Bosons with frustrated hopping on the triangular superlattice at filling 1

Each site of the infinite triangular superlattice (a triangular lattice with A on one of its three sublattices and B on the others) holds any number of bosons, n = b†b. An A site (1/3 of all) has 6 AB bonds, and a B site has 3 AB bonds and 3 BB bonds.
H = Σ_AB K_ij + ½ Σ_BB K_ij + Σ u_i, with K_ij = b_i†b_j + h.c. and u = 15n(n − 1), to which B sites add 6n.
Bound e, the lowest energy per site at mean density ⟨n⟩ = 1.

Bounds and percentage ranges are rounded outwards (lower ends down, upper ends up). Gaps and other percentages come from the printed numbers.

Anderson's bound writes H as a sum of overlapping cluster Hamiltonians h, each at least its lowest level. A chemical potential handles the density: replacing u by v = u − 9n shifts e by −9. Each h conserves N = Σ n, so small N can be diagonalized (levels at or near the minimum are rounded down, to certified floors). For the tail of large N, h is bounded by a sum of one-site floors, since ±K_ij ≤ n_i + n_j.
An AB bond, from A to B, has h = K₁₂ + (1/6)v₁ + (2/9)v₂. On |0, 2⟩, |1, 1⟩, |2, 0⟩ it is [16/3, √2, 0; √2, −13/6, √2; 0, √2, 2]. For N = 0…2 the lowest levels are 0, −2.167, −2.8262. For whole n the floor is 2.5n² − 5n ≥ 3n − 6 on A and (10/3)n² − 5n ≥ 3n − 14/3 on B, so h ≥ 3N − 32/3, which is at least −1.6667 from N = 3 on.
A BB bond has h = ½K₁₂ + (1/9)(v₁ + v₂). On |0, 2⟩, |1, 1⟩, |2, 0⟩ it is [8/3, ½√2, 0; ½√2, −2/3, ½√2; 0, ½√2, 8/3]. For N = 0…2 the lowest levels are 0, −0.833, −0.9437. For whole n the floor is (5/3)n² − 2.5n ≥ 2n − 17/6 on each end, so h ≥ 2N − 17/3, which is at least 0.3333 from N = 3 on.
So e ≥ 9 + 2 × (−2.8262) − 0.9437 ≥ 2.403.

Trial states bound e from above. The best Gutzwiller product of one-site states that was found has n = 1. On-site energy 4 and hopping 0 give e ≤ 4.000. Products of clusters of 2 sites, holding 1/6 of the AB bonds and 1/6 of the BB bonds, give 3.949. Those of 3 sites, holding 1/3 of the AB bonds and 1/3 of the BB bonds, give 3.904. Those of 4 sites, holding 5/12 of the AB bonds and 5/12 of the BB bonds, give 3.881.

In the table, a cluster's bonds first have equal weights within a class, each with its share of its ends. Then each u, n and bond gets its own weight. The chemical potential is optimized for every entry. Sectors up to the listed N are certified one by one. An asterisk means that the tail's floor is reached, so a higher N could do better. Gaps from the reweighted bounds to 3.881 are relative to T = 0.231, the size of the hopping energy in the cluster product.
clusters | sites | N ≤ | states in the largest sector | e ≥ (equal) | e ≥ (reweighted) | gap | seconds
bonds | 2, 2 | 24 | 25 | 2.437 | 2.486 | 604% | 0.4
pairs of adjacent bonds of one class | 3, 3, 3 | 6 | 28 | 2.866 | 2.995 | 384% | 0.4
triangles | 3 | 6 | 28 | 3.248 | 3.248 | 274% | 0.04
two triangles on one bond | 4, 4 | 9 | 220 | 3.400 | 3.482* | 173% | 2

For the two triangles on one bond, leaving the weights of n, of u or of the bonds unoptimized gives 3.430, 3.430 or 3.430. With all weights free, also making equivalent sites agree on every P(n) up to n = 4 adds nothing visible. Thus 3.482 ≤ e ≤ 3.881, and the Gutzwiller bound is too high by 51% to 225% of T.

With the hopping scaled by s, using reweighted two triangles on one bond:
s | e ≥ | Gutzwiller e ≤ | its largest |⟨b⟩|
1/4 | 3.965 | 4.000 | 0
1/2 | 3.864 | 4.000 | 0
3/4 | 3.701 | 4.000 | 0
5/4 | 3.209 (limited by the tail) | 4.000 | 0
3/2 | 2.886 (limited by the tail) | 3.981 | 0.41
2 | 2.101 (limited by the tail) | 3.546 | 0.76
As e is concave in s, the true hopping energy at s = 1 is at least (2.101 − 3.881)/1 = −1.78 and at most (3.881 − 3.965)/0.75 = −0.112.